The 4dπ level of PO²²⁺ at R = 0.4 bohr

An electron in ℝ³ has H = −½Δ − 15/r_A − 8/r_B in atomic units, with A and B fixed 0.4 apart. In ξ = (r_A+r_B)/0.4 and η = (r_B−r_A)/0.4, 4dπ has axial angular momentum m = 1, one node in ξ and one node in η. We enclose the 4dπ eigenvalue E.

Bounds are rounded outwards (lower ones down, upper ones up). Gaps and percentages come from the printed numbers, unless stated otherwise.

At R = 0 the level is the 4d state of charge 23, at −529/32. 3pπ and 4dπ never cross, so at large R they end at −25/2 (n = 3 on A) and −225/32 (n = 4 on A), 4dπ with parabolic numbers n₁ = 1, n₂ = 1.

With E = −(25/2)p², 2r_Ar_B(H−E) splits into
X = −∂(ξ²−1)∂ + 1/(ξ²−1) + p²(ξ²−1) − 9.2ξ on ξ > 1 and Y = −∂(1−η²)∂ + 1/(1−η²) + p²(1−η²) − 2.8η on |η| < 1.
Let α be X's second eigenvalue, and β Y's second. Both grow with p, and they cancel at the p of 4dπ. So any p and λ with α ≥ λ ≥ −β prove E ≥ −(25/2)p², and the reverse inequalities prove the reverse.

For a lower bound take p = 1.155 and λ = −6.85, and put ν = 9.2/2p = 920/231 and x = 2.31(ξ−1). Expand in Laguerre functions, f = √x e^(−x/2) Σ cₖLₖ⁽¹⁾(x), whose squared norms go as the binomials C(k+1,1). X is the diagonal 4.62(k+1) − ν(ν−1) − 9.2, plus D†D with D = x d/dx + x/2 − 689/231, minus 1.155/(x+4.62). D†D is a sum of squares that link neighbouring k. The last term is −1/4 plus more squares, since f²x/(x+4.62) is the minimum of (f−d)² + xd²/4.62 over a second series d with coefficients dₖ. Dropping the squares that reach k ≥ 3 can only lower X + 6.85. It leaves a diagonal tail ≥ 4.00 and this form, exact in the proof and rounded here:
−9.859c₀² − 10.48c₁² − 1.857c₂² + (2.483c₀ + 2c₁)² + 2(1.483c₁ + 3c₂)² + 0.25(c₀ − d₀)² + 0.5(c₁ − d₁)² + 0.75(c₂ − d₂)² + 0.1082(d₀ − d₁)² + 0.3247(d₁ − d₂)².
Gaussian elimination, here and below on the exact form, gives the pivots 0.358 (d₀), −3.62 (c₀), 0.902 (d₁), 4.83 (c₁), 0.948 (d₂), 0.364 (c₂). Each negative one counts an eigenvalue under λ, and with one negative pivot, α ≥ −6.85.

On series Σ (2l+1)uₗPₗ⁽¹⁾(η) of associated Legendre functions, Y − 6.85 has the form Σ C(l+1,2)[(2l+1)(l²+l−9.65)uₗ² + 2.8(l+2)(uₗ−uₗ₊₁)² + 1.334025(l+2)(l+3)(uₗ−uₗ₊₂)²/(2l+3)]. Dropping the squares that reach l ≥ 6 leaves a tail ≥ 32.35 and this symmetric 5×5 band matrix:
l | diagonal | to l+1 | to l+2 | pivot
1 | −11.35 | −8.4 | −3.202 | −11.3
2 | −1.316 | −33.6 | −11.43 | 4.90
3 | 246.2 | −84 | −26.68 | 48.1
4 | 1195 | −168 | – | 657
5 | 3552 | – | – | 3439
With one negative pivot, β ≥ 6.85 and E ≥ −(25/2)(1.155)² ≥ −16.68.

For an upper bound keep every square, but set the coefficients with k ≥ 3 or l ≥ 6 to zero, which can only raise α and β. At p = 1.145, λ = −6.9 and ν = 920/229, X + 6.9 gives
−10.09c₀² − 11.03c₁² − 2.798c₂² + (2.517c₀ + 2c₁)² + 2(1.517c₁ + 3c₂)² + 3(0.5175c₂)² + 0.25(c₀ − d₀)² + 0.5(c₁ − d₁)² + 0.75(c₂ − d₂)² + 0.1092(d₀ − d₁)² + 0.3275(d₁ − d₂)² + 0.6550d₂²,
with pivots 0.359 (d₀), −3.68 (c₀), 0.905 (d₁), 4.57 (c₁), 1.60 (d₂), −1.45 (c₂), so α < −6.9. Y − 6.9 gives Σ C(l+1,2)[(2l+1)(l²+l−9.7)uₗ² + 2.8(l+2)(uₗ−uₗ₊₁)² + 1.311025(l+2)(l+3)(uₗ−uₗ₊₂)²/(2l+3)]:
l | diagonal | to l+1 | to l+2 | pivot
1 | −11.55 | −8.4 | −3.146 | −11.6
2 | −2.263 | −33.6 | −11.24 | 3.84
3 | 243.6 | −84 | −26.22 | −10.6
4 | 1240 | −168 | – | 4114
5 | 3922 | – | – | 3970
With 2 negative pivots, β < 6.9 and E < −16.38.

Keeping N Laguerre and L Legendre terms, and tuning p, gives these bounds on E. The spreads are the distances between the two bounds on α, and on β, at the true p.
N | L | α spread | β spread | lower | upper | gap/(−E) | time
0 | 0 | – | – | −29.4 | none | – | 6 ms
3 | 3 | 0.05 | 0.8 | −17.7 | −16.5 | 7.2% | 7 ms
3 | 5 | 0.05 | 0.001 | −16.608 | −16.543 | 0.39% | 9 ms
4 | 5 | 0.0006 | 0.001 | −16.5886 | −16.5864 | 0.013% | 8 ms
5 | 7 | 3×10⁻⁵ | 2×10⁻⁷ | −16.586929 | −16.586890 | 0.00024% | 7 ms
6 | 7 | 3×10⁻⁶ | 2×10⁻⁷ | −16.5869143 | −16.5869106 | 2.2×10⁻⁵% | 9 ms
8 | 7 | 5×10⁻⁸ | 2×10⁻⁷ | −16.58691280 | −16.58691250 | 1.8×10⁻⁶% | 9 ms
The first row, with no squares, solves 8p + 4.6/p − 21.16/p² = 6.25. With long cuts but one whole group of squares omitted, the bound is −22.3 without D†D (34% too low), −21.0 without 2.8(1−η) (27% too low), −17.8 without p²(1−η²) (7.3% too low) and −16.71 without the differences of the dₖ (0.74% too low).

Uncertified, the eigenfunctions of X and Y for 4dπ have ⟨ξ⟩ = 2.708, ⟨ξ²⟩ = 10.02, ⟨η⟩ = −0.072 and ⟨η²⟩ = 0.397. So ⟨1/r_A⟩ = 5(2.708 − 0.072)/(10.02 − 0.397) = 1.37, ⟨1/r_B⟩ = 5(2.708 + 0.072)/(10.02 − 0.397) = 1.44. Their unrounded values give ⟨−½Δ⟩ = 15.5 and, by the virial theorem, dE/dR = 2.7.

Going through the united atom's n = 4 shell, cuts that reach a gap of 0.01% before rounding give:
level | ξ, η nodes | p | N | L | E
4sσ | 3, 0 | 1.0 | 6 | 5 | [−12.692, −12.690]
4pσ | 2, 1 | 1.1 | 4 | 6 | [−16.171, −16.170]
4pπ | 2, 0 | 1.1 | 5 | 5 | [−13.819, −13.818]
4dσ | 1, 2 | 1.3 | 4 | 7 | [−19.848, −19.847]
4dπ | 1, 1 | 1.2 | 4 | 6 | [−16.588, −16.586]
4dδ | 1, 0 | 1.1 | 4 | 4 | [−14.847, −14.845]
4fσ | 0, 3 | 1.2 | 4 | 7 | [−17.788, −17.786]
4fπ | 0, 2 | 1.2 | 4 | 6 | [−17.269, −17.268]
4fδ | 0, 1 | 1.1 | 3 | 5 | [−16.416, −16.414]
4fφ | 0, 0 | 1.1 | 3 | 4 | [−15.544, −15.542]
This proves 4dσ < 4fσ < 4fπ < 4dπ < 4fδ < 4pσ < 4fφ < 4dδ < 4pπ < 4sσ.